Is there a complete gap above band 1 of a hexagonal lattice with plane group p3m1?

An atom in the infinite continuum has H = −∇² + V with

V = 2.5 [sin x − sin y − sin(x − y)] − 1.5 [sin(3x − 2y) − sin(3x − y) + sin(2x − 3y) − sin(2x + y) − sin(x − 3y) + sin(x + 2y)].

The coordinates are the phases bᵢ·r of the cell's reciprocal basis, so ∇² = ∂x² + ∂x∂y + ∂y², with energies in units of ħ²b₁²/2m. Reciprocal vectors G = (h, j) have integer entries, and |G|² = h² + hj + j². Bound Δ = min E₂(k) − max E₁(k), over the whole Brillouin zone of the primitive cell.

Bounds are rounded outwards (lower ones down, upper ones up), and squared distances are rounded up. Percentages and bounds on Δ come from the printed numbers, unless marked “before rounding” or “by slope”.

Term by term V ≥ −(2.5×3 + 1.5×6) = −16.5, and subdividing the cell proves V ≥ v = −14.3. Treated as separate oscillators (uncertified), the wells give Δ ≈ 6.5.

well at (in units of π) | per primitive cell | V | curvatures κ | quanta √(2κ) | lowest level
(4/3, 2/3) | 1 | −14.3 | 30.5, 30.5 | 7.81, 7.81 | −6.5
(0.55, 0.28) | 3 | −5.5 | 12.6, 17.5 | 5.02, 5.92 | −0.03
(0.15, 1.08) | 3 | −2.2 | 3.77, 25.7 | 2.75, 7.17 | 2.8

Symmetry and time reversal leave 1/12 of the zone, a triangle with corners Γ = (0, 0), M = (1/2, 0) and K = (1/3, 1/3), where |k|² ≤ 1/3. Plane waves up to a cutoff give upper bounds. On the rest H(k) ≥ d(G) = (|G| − |k|max)² − 14.3. If every d exceeds −1.9, subtracting Σ V|G⟩⟨G|V/(d + 1.9) over them (Schur) gives a lower matrix, whose levels below −1.9 are lower bounds at every k. Where a coarse search puts the edges, the two matrices give:

G² up to | waves | least d | E₁ at K | E₂ at K
3 | 13 | (√4 − 0.577)² − 14.3 ≈ −12.3 | ≤ −4.24, no lower bound | ≤ −0.86, no lower bound
4 | 19 | (√7 − 0.577)² − 14.3 ≈ −10.0 | ≤ −5.43, no lower bound | ≤ −1.09, no lower bound
13 | 55 | (√16 − 0.577)² − 14.3 ≈ −2.6 | ≤ −7.11, no lower bound | ≤ −1.75, no lower bound
27 | 97 | (√28 − 0.577)² − 14.3 ≈ 7.9 | [−7.427, −7.341] | [−2.049, −1.960]
49 | 187 | (√52 − 0.577)² − 14.3 ≈ 29.7 | [−7.37250, −7.37195] | [−1.99787, −1.99712]

With 187 waves, the symmetry points and corners show that Δ ≤ −1.99 + 7.38 = 5.39:

k | levels for V = 0 | E₁ | E₂
Γ | 0, 1 (×6) | [−7.38, −7.37] | [−1.99, −1.98]
M | 1/4 (×2) | [−7.38, −7.37] | [−2.00, −1.99]
K | 1/3 (×3) | [−7.38, −7.37] | [−2.00, −1.99]

In between, use that H(k) − |k|² is affine in k. Cut the domain into six cells and freeze the lowest state of each centre. Its energy is at least E₁ and convex in k, so the corners prove E₁ ≤ −7.34:

corners | top Ritz value there
Γ, (1/4, 0), (1/12, 1/12) | −7.35, −7.35, −7.36
(1/12, 1/12), (1/4, 0), (1/6, 1/6) | −7.36, −7.36, −7.36
(1/6, 1/6), (1/3, 1/12), K | −7.35, −7.36, −7.34
(1/4, 0), (1/3, 1/12), (1/6, 1/6) | −7.36, −7.36, −7.36
(1/4, 0), M, (1/3, 1/12) | −7.35, −7.35, −7.36
(1/3, 1/12), M, K | −7.36, −7.35, −7.34

For E₂, cut the domain afresh, and in each cell add to the lower matrix a large multiple of the projector on the centre's lowest state. That has rank one, so the least eigenvalue μ is still at most E₂. For any point c, μ − |k − c|² is concave in k, so its least value at the corners bounds the whole cell. With rounded entries this gives E₂ ≥ −2.04:

corners | μ there | c | squared distance to c | least difference
Γ, (1/4, 0), (1/6, 1/6) | −2.01, −2.00, −2.01 | (0.08, 0.08) | 0.02, 0.03, 0.03 | −2.04
(1/6, 1/6), (1/3, 1/12), (1/4, 1/4) | −2.00, −2.00, −2.01 | (0.25, 0.21) | 0.02, 0.02, 0.01 | −2.02
(1/4, 0), (1/3, 1/12), (1/6, 1/6) | −2.00, −2.00, −2.00 | (0.25, 0.08) | 0.01, 0.01, 0.01 | −2.01
(1/4, 0), M, (1/3, 1/12) | −2.01, −2.01, −2.00 | (0.38, 0) | 0.02, 0.02, 0.01 | −2.03
(1/4, 1/4), (1/3, 1/12), K | −2.00, −2.01, −2.01 | (0.33, 0.21) | 0.01, 0.02, 0.02 | −2.03
(1/3, 1/12), M, K | −2.01, −2.01, −2.02 | (0.41, 0.19) | 0.03, 0.03, 0.02 | −2.04

Conversely, E₁ ≥ −7.3725 at Γ and E₂ ≤ −1.99712 at K, so Δ ≤ 5.37538. The slack is the distance to that, as a share of its size. Now bisect the worst cell repeatedly, each half keeping its parent's bound if that is better. Here the corner values and distances aren't rounded. For comparison, the last column uses only that √(E + 14.3) has slope at most 1 in k, with at least as many cells.

cells | max E₁ ≤ | min E₂ ≥ | Δ ≥ | slack | time | Δ ≥, by slope
1 + 1 | −7.25 | −2.15 | 5.10 | 5.1% | 0.1 s | 1.11
6 + 6 | −7.344 | −2.030 | 5.314 | 1.1% | 0.7 s | 3.32
24 + 24 | −7.365 | −2.003 | 5.362 | 0.25% | 2.8 s | 4.35
100 + 100 | −7.3702 | −1.9981 | 5.3721 | 0.061% | 11 s | 4.86
400 + 100 | −7.3716 | −1.9981 | 5.3735 | 0.035% | 19 s | 5.12

So 5.3735 ≤ Δ ≤ 5.37538, and the gap is complete. Before rounding, the cutoff's uncertainty in the two levels behind the upper bound makes up 62% of this interval. The cells that could still hold the edges are too spread out to locate them. The oscillator estimate is about 1.2 times the gap.

The same proof at other depths gives:

V scaled by | max E₁ | min E₂ | Δ
0.25 | [−0.71, −0.70] | [0.19, 0.20] | [0.89, 0.91]
0.5 | [−2.58, −2.57] | [−0.23, −0.22] | [2.34, 2.36]
0.75 | [−4.87, −4.86] | [−0.94, −0.93] | [3.92, 3.94]
1 | [−7.3725, −7.3716] | [−1.9981, −1.99712] | [5.3735, 5.37538]